Lowest level of a decomino with free and hard walls

A · · ·
B C D ·
E F G H
I J · ·

In the union of these 10 unit squares, a particle has the energy ∫|∇ψ|² + ∮αψ², so that ∂ψ/∂n + αψ = 0 on the boundary. Here α = ∞ (hard, ψ = 0) along the left of ABEI and the right of A; and α = 0 (free, or Neumann) on every other wall. Bound the lowest eigenvalue λ, in the continuum. Then bound the probabilities of some well-occupied squares.

Bounds, including those on probabilities, are rounded outwards (lower ones down, upper ones up). Gaps and the probabilities' ranges come from the printed bounds.

Along a straight run of squares, the energy per unit probability is at least the lowest level of an interval with the same length and end coefficients.

direction | runs | length | α at the ends | level ≥
along x | A | 1 | ∞, ∞ | 9.869
along x | BCD | 3 | 0, ∞ | 0.274
along x | EFGH | 4 | 0, ∞ | 0.154
along x | IJ | 2 | 0, ∞ | 0.616
along y | ABEI | 4 | 0, 0 | 0
along y | CFJ | 3 | 0, 0 | 0
along y | DG | 2 | 0, 0 | 0
along y | H | 1 | 0, 0 | 0

No square's two runs are cheaper than E's, so slicing gives λ ≥ 0.154.

From above, try a piecewise bilinear ψ with these corner values:

 0  0  ·  ·  ·
 0  0 10 12  ·
 0  5 10 14 17
 0  5  9 15 17
 0  5  7  ·  ·

Summed over A to J, ∫|∇ψ|² = (0 + 100 + 400 + 64 + 150 + 124 + 154 + 40 + 150 + 64)/6 = 623/3 and ∫ψ² = (0 + 100 + 1600 + 4792 + 300 + 1954 + 5260 + 8950 + 300 + 1552)/36 = 6202/9. So λ ≤ 267/886 ≤ 0.3014.

Hersch's method gives each shared edge its own number p, and adds p∫ψ² over that edge to the energy on one side and −p∫ψ² on the other, which changes nothing in total. Each square then separates into intervals with these Robin coefficients at their ends (α at walls), and λ is at least the lowest square's level. The table gives each interval's two coefficients and its ground state, with rounded constants and coordinates measured within the square, and adds up the exact levels, each rounded down.

square | x ends: ground state | y ends: ground state | level ≥
A | (∞, ∞): sin(πx) | (−3.09, 0): cosh(3.10(1−y)) | 9.869 − 9.626 = 0.243
B | (∞, −1.4): sinh(1.14x) | (0.07, 3.09): sin(1.24(1−y) + 0.38) | −1.301 + 1.548 = 0.247
C | (1.4, −0.42): sin(0.542x + 0.37) | (−0.05, 0): cosh(0.225(1−y)) | 0.294 − 0.051 = 0.243
D | (0.42, 0): cos(0.606(1−x)) | (−0.12, 0): cosh(0.353(1−y)) | 0.367 − 0.125 = 0.242
E | (∞, −0.92): sin(0.486x) | (0.11, −0.07): cos(0.179y − 0.55) | 0.236 + 0.031 = 0.267
F | (0.92, −0.56): sinh(0.372x + 0.43) | (0.37, 0.05): cos(0.619y − 0.54) | −0.139 + 0.383 = 0.244
G | (0.56, −0.27): sin(0.356x + 0.57) | (0, 0.12): cos(0.340y) | 0.126 + 0.115 = 0.241
H | (0.27, 0): cos(0.497(1−x)) | (0, 0): 1 | 0.247
I | (∞, −0.87): sin(0.616x) | (0, −0.11): cosh(0.338y) | 0.380 − 0.115 = 0.265
J | (0.87, 0): cos(0.817(1−x)) | (0, −0.37): cosh(0.648y) | 0.667 − 0.421 = 0.246

Hence λ ≥ 0.241, set by G. Subdividing tightens this. Each row below uses the optimal p on its grid for the lower bound, and Rayleigh–Ritz with piecewise biquadratic functions for the upper one. Graded parts grow as 1:3:5:… from both ends.

parts per side | numbers p | functions | lower | upper | gap/upper | time
1 | 12 | 45 | 0.245 | 0.275 | 11% | 8 ms
2 equal | 64 | 171 | 0.250 | 0.270 | 7.4% | 20 ms
4 graded | 288 | 663 | 0.2565 | 0.2652 | 3.3% | 40 ms
8 graded | 1216 | 2607 | 0.2598 | 0.2636 | 1.4% | 0.1 s
16 graded | 4992 | 10335 | 0.2614 | 0.2630 | 0.61% | 0.6 s

Add a potential ±v where the ground state has probability P. As a trial state it gives λ(±v) ≤ λ ± vP, so with λ ≤ 0.2630, Hersch's lower bounds on λ(+v) and λ(−v) confine P.

place | v | λ(+v) ≥ | λ(−v) ≥ | proved range of P | best trial state
H | 0.1 | 0.2952 | 0.2231 | 32.2% to 39.9% | 36.2%
G | 0.2 | 0.3035 | 0.2162 | 20.2% to 23.4% | 21.9%
D | 0.2 | 0.2962 | 0.2208 | 16.6% to 21.1% | 18.8%
F | 0.5 | 0.2967 | 0.2173 | 6.7% to 9.2% | 7.9%